Spin conditions in density-matrix bounds: SeF, (7e, 5o)

The bond length is set to 1.75 Å. H is the Coulomb Hamiltonian of 7 electrons in the 5 natural orbitals of a ²B₂ CASSCF/def2-TZVP solution, with 18 inner orbitals (10 a₁, 1 a₂, 4 b₁, 3 b₂) kept full. This finite model is defined by its integrals in double precision, and its lower bounds say nothing about the continuum.

Orbitals (C2v labels; main atomic weights):
1 (b₁): π*; F 2p 53%, Se 4p 46%
2 (b₂): F 2pπ
3 (a₁): σ; F 2p 73%, Se 4p 23%
4 (b₂): Se 4pπ
5 (a₁): σ*; Se 4p 58%, F 2p 19%, non-valence 16%

The determinant Φ with occupations |22210⟩ and unpaired spins up lies at −2499.2787 hartree. E is H's lowest doublet eigenvalue, in millihartree (mEh) from there, and −E will be called the correlation energy. How much does each way of imposing the spin tighten the lower bound, and can the bounds order the doublet and the quartet of this H?

Energy bounds are rounded outwards (lower ones down, upper ones up). The gaps and percentages that follow come from the printed numbers, and are rounded up where marked ≤.

⟨H⟩ is linear in the one- and two-electron density matrices (the moments), so its minimum under conditions that every state obeys is a lower bound, here certified in interval arithmetic. The minimizing moments are called the optimum. With annihilators a, occupations n = a†a and their total N, ⟨B†B⟩ ≥ 0 for any linear combination B of monomials aa (D), a†a† (Q) or a†a (G). For aaa (T1) or a†aa (T2), the three-electron terms cancel in ⟨B†B + BB†⟩ ≥ 0. T2′ is ⟨B†B + CC†⟩ ≥ 0, where C is of type a†aa and B adds single annihilators to it.

Full CI (12 ²B₂ functions) gives a state Ψ with the leading weights |22210⟩ 0.978, |22012⟩ 0.016, |21121⟩ 0.0048, |21022⟩ 0.00038, |22111⟩ 0.00029, |02212⟩ 0.00024 and occupations 2.000, 1.994, 1.962, 1.005, 0.039. Ψ proves E ≤ −33.138 and is numerically exact, so a lower bound's gap to that is its own slack. The lowest quartet (⁴A₂, led by |12211⟩ 0.996, |11122⟩ 0.0027) is at most 381.989.

With only ⟨X(N − 7)⟩ = 0, for X = 1 or a†a, every spin is admitted. ⟨X(S_z − 1/2)⟩ = 0 admits every S ≥ 1/2. ⟨S²⟩ = 3/4 can also be put on spin-averaged moments. One can also fix ⟨S²⟩ together with any S_z of the doublet. In the top component, S_z = 1/2, which is Ψ's and has 4 ↑ and 3 ↓ electrons, ⟨S₋S₊⟩ = 3/4 − 1/2×3/2 = 0, so ⟨XS₊⟩ = 0 as well.

Lower bounds on E, with gaps over the correlation energy:
imposed | moments | DQG | DQG+T1 | DQG+T1+T2′ | seconds | ⟨S²⟩ at DQG
no spin | 70 | −33.890 (2.3%) | −33.591 (1.4%) | −33.149 (0.033%) | 0.04/0.06/0.1 | 0.75
S², averaged | 70 | −33.890 (2.3%) | −33.500 (1.1%) | −33.145 (0.021%) | 0.04/0.05/0.1 | 0.75
S_z = 1/2 alone | 153 | −33.288 (0.45%) | −33.153 (0.045%) | −33.139 (≤ 0.0031%) | 0.08/0.1/0.4 | 0.75
S², S_z = 1/2, S₊ | 153 | −33.288 (0.45%) | −33.148 (0.030%) | −33.139 (≤ 0.0031%) | 0.08/0.1/0.3 | 0.75

The top component closes 80% of the averaged DQG gap.

Even in the top component, the DQG optimum violates T1, for example on orbitals 2 [F 2pπ], 3 [σ], 4 [Se 4pπ] and 5 [σ*]. Take B₁ = a₃↓a₃↑a₂↓ and B₂ = a₅↑a₄↓a₃↓ (braces are anticommutators).
rounded mean of | Ψ | DQG
{B₁†, B₁} = n₂↓n₃↑n₃↓ + (1−n₂↓)(1−n₃↑)(1−n₃↓) = 1 − n₂↓ − n₃↑ − n₃↓ + n₂↓n₃↑ + n₂↓n₃↓ + n₃↑n₃↓ | 0.97877 | 0.97844
{B₂†, B₂} = n₃↓n₄↓n₅↑ + (1−n₃↓)(1−n₄↓)(1−n₅↑) | 0.00279 | 0.00288
{B₁†, B₂} = [n₃↓ + (1−n₃↓)]a†₂↓a†₃↑a₅↑a₄↓ = a†₂↓a†₃↑a₅↑a₄↓ | 0.05201 | 0.05352
In the last column the cross term's size exceeds the Cauchy–Schwarz limit √(0.97844×0.00288) = 0.05308. For B = B₁ − 17B₂, ⟨B†B + BB†⟩ = 0.97844 + 289×0.00288 − 34×0.05352 = −0.00892, against 0.01674 in Ψ. Alone, this 2×2 block gives E ≥ −33.285, closing 2.0% of the gap.

There too, the DQG optimum violates T2, for example on orbitals 2 [F 2pπ], 3 [σ], 4 [Se 4pπ] and 5 [σ*]. Take B₁ = a†₃↑a₅↓a₄↓ and B₂ = a†₅↑a₅↓a₂↓.
rounded mean of | Ψ | DQG
{B₁†, B₁} = (1−n₃↑)n₄↓n₅↓ + n₃↑(1−n₄↓)(1−n₅↓) = n₃↑ − n₃↑n₄↓ − n₃↑n₅↓ + n₄↓n₅↓ | 0.97854 | 0.97826
{B₂†, B₂} = n₂↓(1−n₅↑)n₅↓ + (1−n₂↓)n₅↑(1−n₅↓) | 0.00279 | 0.00284
{B₁†, B₂} = −[n₅↓ + (1−n₅↓)]a†₄↓a†₅↑a₃↑a₂↓ = −a†₄↓a†₅↑a₃↑a₂↓ | −0.05201 | −0.05352
In the last column the cross term's size exceeds the Cauchy–Schwarz limit √(0.97826×0.00284) = 0.05271. For B = B₁ + 17B₂, ⟨B†B + BB†⟩ = 0.97826 + 289×0.00284 − 34×0.05352 = −0.02066, against 0.01651 in Ψ. Alone, this 2×2 block gives E ≥ −33.279, closing 6.0% of the gap.

With averaged moments, the DQG optimum violates T1, for example on orbitals 3 [σ], 4 [Se 4pπ] and 5 [σ*]. Take B₁ = a₅↑a₄↑a₃↓ and B₂ = a₅↑a₄↓a₃↑.
rounded mean of | averaged Ψ | DQG
{B₁†, B₁} = n₃↓n₄↑n₅↑ + (1−n₃↓)(1−n₄↑)(1−n₅↑) = 1 − n₃↓ − n₄↑ − n₅↑ + n₃↓n₄↑ + n₃↓n₅↑ + n₄↑n₅↑ | 0.0026 | 0.0010
{B₂†, B₂} = n₃↑n₄↓n₅↑ + (1−n₃↑)(1−n₄↓)(1−n₅↑) | 0.0004 | 0.0000
{B₁†, B₂} = [n₅↑ + (1−n₅↑)]a†₃↓a†₄↑a₄↓a₃↑ = a†₃↓a†₄↑a₄↓a₃↑ | −0.0001 | 0.0020
In the last column B₂ has a mean square of about zero, which by Cauchy–Schwarz leaves no room for such a cross term. For B = B₁ − B₂, ⟨B†B + BB†⟩ = 0.0010 + 0.0000 − 2×0.0020 = −0.0030, against 0.0032 in the averaged Ψ.

The quartet is bounded with averaged moments and ⟨S²⟩ = 15/4. With the top component's bounds and the two trial energies, that encloses its height above the doublet.
conditions | quartet ≥ | at least | at most
DQG | 381.902 | 381.902 − (−33.138) = 415.040 | 381.989 − (−33.288) = 415.277
DQG+T1 | 381.902 | 381.902 − (−33.138) = 415.040 | 381.989 − (−33.148) = 415.137
DQG+T1+T2′ | 381.988 | 381.988 − (−33.138) = 415.126 | 381.989 − (−33.139) = 415.128
DQG proves that the doublet is the lower of the two in these orbitals, and the last rung pins the splitting to a width of 0.002, or 0.00048% of the trial energies' difference.